Weighted clusters for the spin-1/2 Heisenberg model on the pendant-spin trellis lattice, J = (1, 1, 1, 1)

Spins 1/2 sit on the infinite trellis lattice with one extra site hanging from every site. Its 2D cell has four sites (A1, A2, B1, B2), and A1(1,0) is A1 shifted by (1,0) cells. Each cell's seven bonds form four symmetry classes:
class 1, J₁ = 1: A1–A1(1,0), A2–A2(1,0) (making chains)
class 2, J₂ = 1: A1–A2, A1–A2(1,0) (making chains)
class 3, J₃ = 1: A1–A2(0,1) (making dimers)
class 4, J₄ = 1: A1–B2, A2–B1 (to the pendant sites, making dimers)
H = Σ J Sᵢ·Sⱼ counts each bond once, with ħ = 1. Bound the ground-state energy per site, e.

Bounds are rounded outwards (lower ones down, upper ones up). Unless stated otherwise, gaps and percentages come from the printed numbers.

Let c₁, c₂, c₃, c₄ be the means of ⟨S·S⟩ over each class. Then e = 0.5 c₁ + 0.5 c₂ + 0.25 c₃ + 0.5 c₄. Adding angular momenta shows 2c₁ + c₄ ≥ −5/4 on a three-arm star (A1, B2, A1(1,0), A1(−1,0)) and 2c₂ + c₃ + c₄ ≥ −3/2 on a four-arm star (A1, A2, B2, A2(1,0), A2(0,1)). Multiplying by 0.25 and 0.25 and summing gives e ≥ −0.6875.

Any state bounds e from above. These repeat a unit along the given cell vectors, perhaps with commuting or disjoint gates on top, so that interval arithmetic can evaluate them on the infinite lattice.
optimized unit | repeated by | e ≤
20 unentangled spins | (3,−1) (2,1) | −0.3272
20 spins with 35 commuting gates exp(−iθSᶻSᶻ), one a bond, in local axes | (3,−1) (2,1) | −0.4439
one 16-site cluster | (2,0) (1,−2) | −0.4424
one 16-site cluster joined by two 4-site gates | (3,−1) (1,1) | −0.4527

For Anderson's cluster bound, spread one cell's total couplings, 2 for c₁, 2 for c₂, 1 for c₃ and 2 for c₄, over the matching terms in a cluster, to make an operator W. Averaged over its symmetry copies, ⟨W⟩ = 4e in the ground state, so e ≥ λ/4 for its lowest eigenvalue λ. The weights can be tuned, and other terms added with weights that cancel over equivalent places, since neither changes that average. These are six of 50 clusters tried with tuned weights, each the best trade-off of bound and simplicity in its size range, except III, picked as a weaker contrast:
I, A1 with its six neighbours: A1, A2(0,1), B2, A2, A2(1,0), A1(1,0), A1(−1,0)
II, A1 with its six neighbours and two further sites: A1, A2(0,1), B2, A2, A2(1,0), A1(1,0), A1(−1,0), B2(1,0), B2(−1,0)
III, a class-3 bond with four of its ten neighbours and four further sites: A1, A2(0,1), A2, A1(0,1), A2(1,0), A1(−1,1), B1, B1(1,0), B2(0,1), B2(−1,1)
IV, A1 with its six neighbours and four further sites: A1, A2(0,1), B2, A2, A2(1,0), A1(1,0), A1(−1,0), A2(1,1), A2(−1,1), B2(1,0), B2(−1,0)
V, a class-1 bond with its nine neighbours and two further sites: A1, A1(1,0), A2(1,0), A2, A2(2,0), A1(−1,0), A1(2,0), A2(0,1), A2(1,1), B2, B2(1,0), B1(0,1), B1(1,1)
VI, a class-1 bond with its nine neighbours and three further sites: A1, A1(1,0), A2(1,0), A2(0,1), A2(1,1), A1(0,1), A2, A2(2,0), A1(−1,0), A1(2,0), B2, B2(1,0), B1(0,1), B1(1,1)

The table has certified lower bounds on e, with the number of free weights in brackets. The gap is from a row's best bound to the best trial state's energy, relative to that energy's magnitude, 0.4527.
cluster | sites | bonds by class | equal weights | tuned weights | added pair terms | added four-site terms | gap | seconds
I | 7 | 3+4+1+1 | −0.6191 | −0.5194 (2) | none free | none free | 15% | <0.1
II | 9 | 3+4+1+3 | −0.6369 | −0.5159 (3) | −0.5145 (5) | −0.5137 (11) | 13% | 0.3
III | 10 | 2+4+1+4 | −0.6969 | none free | none free | none free | 54% | <0.1
IV | 11 | 5+4+3+3 | −0.6107 | −0.5143 (5) | −0.5076 (12) | −0.5063 (68) | 12% | 9
V | 13 | 6+6+2+4 | −0.5928 | −0.5087 (6) | −0.5031 (18) | not run | 11% | 5
VI | 14 | 6+8+2+4 | −0.5819 | −0.5083 (7) | −0.5022 (23) | not run | 11% | 8
On VI, tuned weights close 57% of the gap from −0.5819 and added pair terms 4.7%. The 9 sites of II beat the 10 of III by 0.1832.

Number the sites of V from 1 to 13. Each row's terms share its weight evenly.
for | terms | equal weight | mean in a ground state of that W | tuned weight
c₁ | 1–2 | 1/3 | −0.108 | 0.98
c₁ | 1–6, 2–7 | 2/3 | −0.131 | 0.89
c₁ | 3–4, 3–5 | 2/3 | −0.384 | 0.06
c₁ | 8–9 | 1/3 | −0.150 | 0.07
c₂ | 1–3, 2–3 | 2/3 | −0.121 | 1.07
c₂ | 1–4, 2–5 | 2/3 | 0.050 | 0.67
c₂ | 4–6, 5–7 | 2/3 | −0.560 | 0.26
c₃ | 1–8, 2–9 | 1 | −0.240 | 1
c₄ | 1–10, 2–11 | 1 | −0.620 | 1.79
c₄ | 8–12, 9–13 | 1 | −0.660 | 0.21
Equal weights let c₂ be −0.560 on 4–6 but 0.050 on the equivalent 1–4. Tuning gives these two terms the weights 0.13 and 0.34, and both means become −0.112 in a mixture of the tuned W's lowest states. For total Sᶻ = 1/2, 3/2, 5/2, 7/2, 9/2, W's lowest levels are −2.0351, −2.0183, −1.9809, −1.9100, −1.7872, and no other sector goes below the least of them. With these rounded weights, interval Cholesky factorization proves W ≥ −2.0352, so e ≥ −0.5088. The table's −0.5087 comes from a separate certificate, with the weights tuned to seven decimals.

That optimum still tells apart operators that the lattice makes equivalent. Added terms equalize the sets (a), (b) and (c) in turn, each the best of up to four tried, using four of the twelve further free weights.
set | added terms | mean just before its turn | weight
(a) | S·S on 1–13, 2–12 | −0.116 | 0.34
(a) | S·S on 6–12, 7–13 | −0.236 | −0.1
(a) | S·S on 8–11, 9–10 | −0.174 | −0.24
(b) | S·S on 3–12, 3–13 | −0.046 | 0.06
(b) | S·S on 4–12, 5–13 | −0.191 | −0.06
(c) | S·S on 1–9, 2–8 | 0.139 | −0.11
(c) | S·S on 6–8, 7–9 | 0.152 | 0.11
The ten earlier weights are now 0.98, 0.93, 0.07, 0.02, 1.11, 0.68, 0.21, 1, 1.92, 0.08. With this rounding, W ≥ −2.0183, so e ≥ −0.5046, a gain of 0.0042. With unrounded weights, the three steps bring 67%, 28% and 5% of the gain. The table's −0.5031 comes from a separate certificate, with all 18 free weights tuned to seven decimals.

The best lower bound is the table's entry for VI with added pair terms, whose certificate isn't printed. So −0.5022 ≤ e ≤ −0.4527, which is 0.1255 to 0.1750 below the unentangled state's −0.3272. Diagonalizing 20 sites with periods (3,−1) (2,1) gives an uncertified −0.4920.
uncertified mean | optimum of cluster VI | best trial state | difference × coefficient in e
c₁ | −0.2147 | −0.2131 | 0.0008
c₂ | −0.1100 | −0.0505 | 0.0298
c₃ | −0.2655 | −0.2055 | 0.0150
c₄ | −0.5467 | −0.5392 | 0.0038
The last column adds up to 0.0494, which differs from cluster VI's gap of 0.0495 owing to rounding.

Retuning cluster V, without added terms, at other values of J₃ gives these bounds, beside its uncertified means:
J₃ | e ≥ | c₁ | c₂ | c₃ | c₄
0.25 | −0.4719 | −0.22 | −0.11 | −0.12 | −0.60
0.5 | −0.4810 | −0.22 | −0.11 | −0.17 | −0.58
0.75 | −0.4932 | −0.23 | −0.11 | −0.22 | −0.56
1.25 | −0.5273 | −0.23 | −0.11 | −0.32 | −0.51
1.5 | −0.5488 | −0.22 | −0.11 | −0.37 | −0.49
2 | −0.5997 | −0.21 | −0.11 | −0.45 | −0.43
Used as a trial state at another J₃, the original ground state has energy e + (0.25 c₃)(J₃ − 1), which can't be below that row's bound. Since e ≤ −0.4527, J₃ = 2 gives c₃ ≥ (−0.5997 + 0.4527)/0.25 ≥ −0.588 and J₃ = 0.25 gives c₃ ≤ (−0.4719 + 0.4527)/(−0.1875) ≤ 0.103.